Effective mass along ∇y from the ground state's density, in a centred rectangular lattice with plane group cm

In the infinite continuum, H = −∇² + (∇²√ρ)/√ρ has ground state √ρ, where

ρ = 1 − 0.7 C₁ + 0.35 C₂
C₁ = cos x cos y
C₂ = cos 3x sin y

The coordinates are the phases of the reciprocal basis vectors, in which ∇² = ∂x² + 2∂y². For small k along ∇y the lowest band is φ|k|². Bound φ = m/m*, which is also a mean-field condensate's superfluid fraction at this density.

Bounds are rounded outwards (lower ones down, upper ones up). Percentages come from the printed numbers.

For periodic u, the state √ρ exp(iκ(y + u)) has energy κ²J, where J = ⟨ρ|∇(y + u)|²⟩ is a mean over the cell. The best u is exact to order κ², so φ = min J/2. Subdividing the cell proves 0.21 ≤ ρ ≤ 1.79, so φ ≥ 0.21. By Cauchy–Schwarz, any conserved current also gives a lower bound. A uniform one gives φ ≥ 1/⟨1/ρ⟩ ≥ 0.81, and straight streamlines (Leggett) the mean of each line's harmonic mean, φ ≥ 0.82. At fixed y, ρ averages to 1, so no u(y) improves on φ ≤ 1.

Any u has a residual r = ∇·ρ∇(y + u), and correcting it would lower J by exactly ⟨r (−∇·ρ∇)⁻¹ r⟩. Replacing ρ there by its extremes puts the minimum between J − R/0.21 and J − R/1.79, where R = ⟨r (−∇²)⁻¹ r⟩. These nine waves are needed, with −∇²f = tf:

wave | t | mean square
f₁ = cos x sin y | 3 | 1/4
f₂ = cos 3x cos y | 11 | 1/4
f₃ = cos 2x | 4 | 1/2
f₄ = sin 2y | 8 | 1/2
f₅ = cos 2x cos 2y | 12 | 1/4
f₆ = cos 2x sin 2y | 12 | 1/4
f₇ = cos 4x | 16 | 1/2
f₈ = cos 4x cos 2y | 24 | 1/4
f₉ = cos 6x sin 2y | 44 | 1/4

∇y·∇C₁ = −2 f₁ and ∇y·∇C₂ = 2 f₂. So u = 0 has r = 1.4 f₁ + 0.7 f₂ and R = 1.4²×(1/4)/3 + 0.7²×(1/4)/11 ≈ 0.1745, giving 0.584 ≤ φ ≤ 0.952, which gains nothing from below. Next vary u in f₁ and f₂.

−∇·(C₁∇f₁) = f₄ + (3/2) f₆
−∇·(C₂∇f₁) = −(1/2) f₃ − (1/2) f₅ + f₇ − 2 f₈
−∇·(C₁∇f₂) = (3/2) f₃ + (5/2) f₅ + 3 f₇ + 4 f₈
−∇·(C₂∇f₂) = f₄ + (11/2) f₉

With coefficients c₁ and c₂, J = 2 − 0.7 c₁ − 0.35 c₂ + 0.75 c₁² + 2.75 c₂². Near its minimum, u = 0.47 f₁ + 0.06 f₂ has J ≈ 1.8256 and
r = −0.01 f₁ + 0.04 f₂ + 0.14525 f₃ + 0.308 f₄ + 0.18725 f₅ + 0.4935 f₆ − 0.0385 f₇ + 0.497 f₈ − 0.1155 f₉.
Then R ≈ 0.0171 (its largest parts being 35% from f₄, 30% from f₆ and 15% from f₃), so 0.872 ≤ φ ≤ 0.909. The best u has the symmetry of ∇y·∇ρ, and all such waves up to a cutoff give:

symmetrized waves in u | J/2 ≤ | φ ≥ | φ ≤ | width/(1 − φ) | time
7 with t ≤ 11 | 0.909 | 0.884 | 0.906 | 22% | 0.8 ms
18 with t ≤ 27 | 0.9022 | 0.9003 | 0.9020 | 1.7% | 0.7 ms
44 with t ≤ 72 | 0.901696 | 0.901595 | 0.901684 | 0.091% | 0.9 ms
100 with t ≤ 171 | 0.9016667 | 0.9016651 | 0.9016666 | 0.0015% | 1 ms

So 1.1090573 ≤ m*/m ≤ 1.1090593. Second order in ρ − 1 gives 1 − 0.1745/2, which is provably too high, by about 11% of 1 − φ. Along ∇x, φ lies in [0.9278, 0.9279], so that direction is lighter.

Changing the modulation gives:

ρ | second order | certified φ
1 − 0.35 C₁ + 0.175 C₂ | 0.9782 | [0.9776, 0.9777]
1 + 0.35 C₂ | 0.9944 | [0.9943, 0.9944]
1 − 0.7 C₁ | 0.9183 | [0.9111, 0.9112]